Two qubits with XX coupling, and two modes with bond and transverse coupling

With Pauli matrices X, Y, Z and untruncated oscillators a and b, in units of a's quantum,
H = 1.5(Z₁ + Z₂) − 0.5X₁X₂ + a†a + 0.5b†b + 0.6X₁X₂(a + a†) + (0.4X₁ + 0.2X₂)(b + b†).
Bound the ground energy E from below, by sums of squares and by constraints on the ground state's moments.

Bounds are rounded outwards (lower ones down, upper ones up). Gaps and percentages come from the printed numbers, unless stated otherwise.

H is real and commutes with Z₁Z₂(−1)^(b†b). A Ritz state with up to 10 quanta gives E ≤ −3.20114245, which is S ≈ 0.160 below the uncoupled level at −3.041. Dropping the squares A†A with A = 0.6X₁X₂ + a and 0.5A†A with A = 0.8X₁ + 0.4X₂ + b leaves −0.76 + 1.5(Z₁ + Z₂) − 0.82X₁X₂, so E ≥ −3.8701, a gap of 4.2 S.

Any other squares A†A may be dropped too, if what remains acts on the qubits alone. Letting A combine a, a†, b, b† and qubit operators of the same symmetry gives −3.2236, closing 97% of that gap. Further terms in A, the best pair first, with the runners-up in brackets:
X₁Z₂a and X₁Z₂a†: −3.2113, 98% closed (in their place, the pair with X₁Z₂b would reach about −3.2113 and that with Z₁X₂b −3.2125).
Z₁Z₂b and Z₁Z₂b†: −3.2054, 99% closed (in their place, the pair with Y₁Y₂b would reach about −3.2057 and that with X₁X₂b −3.2062).

Pruned and rounded, such a certificate is H = R + Σ Qᵢⱼvᵢ†vⱼ, with Q positive semidefinite and given by its lower triangle:
v = (a),
Q = [0.001].
v = (X₁, X₂, iY₂, iY₁Z₂, Z₁X₂, iZ₁Y₂, b, b†, X₁Z₂a, X₁Z₂a†),
Q = [0.501; 0.113, 0.514; −0.369, −0.652, 1.029; 0.526, 0.262, −0.534, 0.62; −0.043, 0.196, −0.172, 0.033, 0.111; −0.262, −0.354, 0.554, −0.363, −0.098, 0.321; 0.244, 0.099, −0.192, 0.205, −0.025, −0.127, 0.417; 0.156, 0.101, −0.192, 0.205, 0.025, −0.127, 0, 0.083; 0.059, −0.14, 0.417, 0.107, 0.054, 0.107, 0.041, 0.025, 0.956; −0.059, −0.14, 0.183, −0.107, −0.054, 0.107, −0.025, −0.041, 0, 0.043].
Expanding reproduces H's terms with oscillators, for example:
X₁b: 0.244 + 0.156 = 0.4
X₂b: 0.099 + 0.101 = 0.2
X₁X₂a: 0.417 + 0.183 = 0.6
a†a: 0.001 + 0.956 + 0.043 = 1
b†b: 0.417 + 0.083 = 0.5
Z₁a: −0.107 + 0.107 = 0
Z₂a: 0.059 − 0.059 = 0
iY₂b: 0.192 − 0.192 = 0
iX₁Y₂a: 0.14 − 0.14 = 0
iY₁X₂a: 0.107 − 0.107 = 0
What remains is R = −3.222, so E ≥ −3.222. This short version closes 97% of the first gap.

Allowing every A that is linear in the oscillators is the same as minimizing ⟨H⟩ over moments of degree 2 with all ⟨A†A⟩ ≥ 0, and gives −3.20148. An eigenstate also has ⟨[H, O]⟩ = 0, which that optimum violates. Of the most violated cases, these four gain most, with shares from unrounded bounds:
[H, X₁ab] = −0.4a − 0.6X₂b − 0.2X₁X₂a − 1.5X₁ab + 3iY₁ab has the mean −0.018. Imposed alone, it closes 15% of what is left.
[H, X₁b†a] = 0.4a − 0.6X₂b† + 0.2X₁X₂a − 0.5X₁b†a + 3iY₁b†a has the mean −0.0036. Imposed alone, it closes 11% of what is left.
[H, X₁X₂b²] = −0.4X₁b − 0.8X₂b − X₁X₂b² + 3i(X₁Y₂b² + Y₁X₂b²) has the mean 0.022. Imposed alone, it closes 7.9% of what is left.
[H, Z₁a] = −0.6iY₁X₂ − Z₁a + iY₁X₂a − 0.8i(Y₁ab + Y₁b†a) − 1.2i(Y₁X₂a² + Y₁X₂a†a) has the mean 0.0058. Imposed alone, it closes 4.7% of what is left.
A ground state has ⟨O†[H, O]⟩ ≥ 0 as well, since O cannot lower its energy. The cases that limit the fourth moments are
O = a²: ⟨1.2X₁X₂a†²a + 2a†²a²⟩ ≤ 0.
O = ab: ⟨0.4X₁a†b†a + 0.2X₂a†b†a + 0.6X₁X₂a†b†b + 1.5a†b†ab⟩ ≤ 0.
O = b²: ⟨0.8X₁b†²b + 0.4X₂b†²b + b†²b²⟩ ≤ 0.

In the table O runs over the products whose commutator fits the degree, and ⟨Oᵢ†[H, Oⱼ]⟩ is a positive matrix.
constraints | moments | lower bound | gap/S | time
degree 2: squares | 65 | −3.20148 | 0.0021 | 20 ms
and [H, O] | 65 | −3.201210 | 4.2e-4 | 20 ms
and O†[H, O] | 65 | −3.201197 | 3.4e-4 | 60 ms
degree 4: squares alone | 291 | −3.20148 | 0.0021 | 0.2 s
and O†[H, O] for O = a², ab, b² | 291 | −3.2011506 | 5.1e-5 | 0.2 s
and [H, O] | 291 | −3.2011455 | 1.9e-5 | 0.2 s
and O†[H, O] | 291 | −3.20114246* | 6.3e-8 | 0.8 s
*Proved, but the solver was too inaccurate to tell whether these constraints give more.
Squares of degree 4 alone gain nothing, as their quartic terms cannot cancel. The solver's residuals are bounded with the ground state's ‖aᵏψ‖ ≤ 0.6ᵏ and ‖bᵏψ‖ ≤ 1.2ᵏ, which follow from taking those powers for O. Maximizing ⟨H⟩ under the last row's constraints gives E ≤ −3.2011424 with no trial state.

With ⟨H⟩ held below the Ritz bound, the sixth row encloses these moments of the equal mixture of ground states:
moment | first row's optimum (uncertified) | proved
⟨Z₁⟩ | −0.904 | [−0.9046, −0.9044]
⟨Z₂⟩ | −0.929 | [−0.9301, −0.9300]
⟨X₁X₂⟩ | 0.265 | [0.2642, 0.2643]
⟨X₁b⟩ | −0.220 | [−0.2184, −0.2183]
⟨X₂b⟩ | −0.171 | [−0.1676, −0.1675]
⟨X₁X₂a⟩ | −0.134 | [−0.1328, −0.1327]
⟨a²⟩ | 0.081 | [0.0796, 0.0797]
⟨a†a⟩ | 0.038 | [0.0368, 0.0369]
⟨b†b⟩ | 0.096 | [0.0935, 0.0937]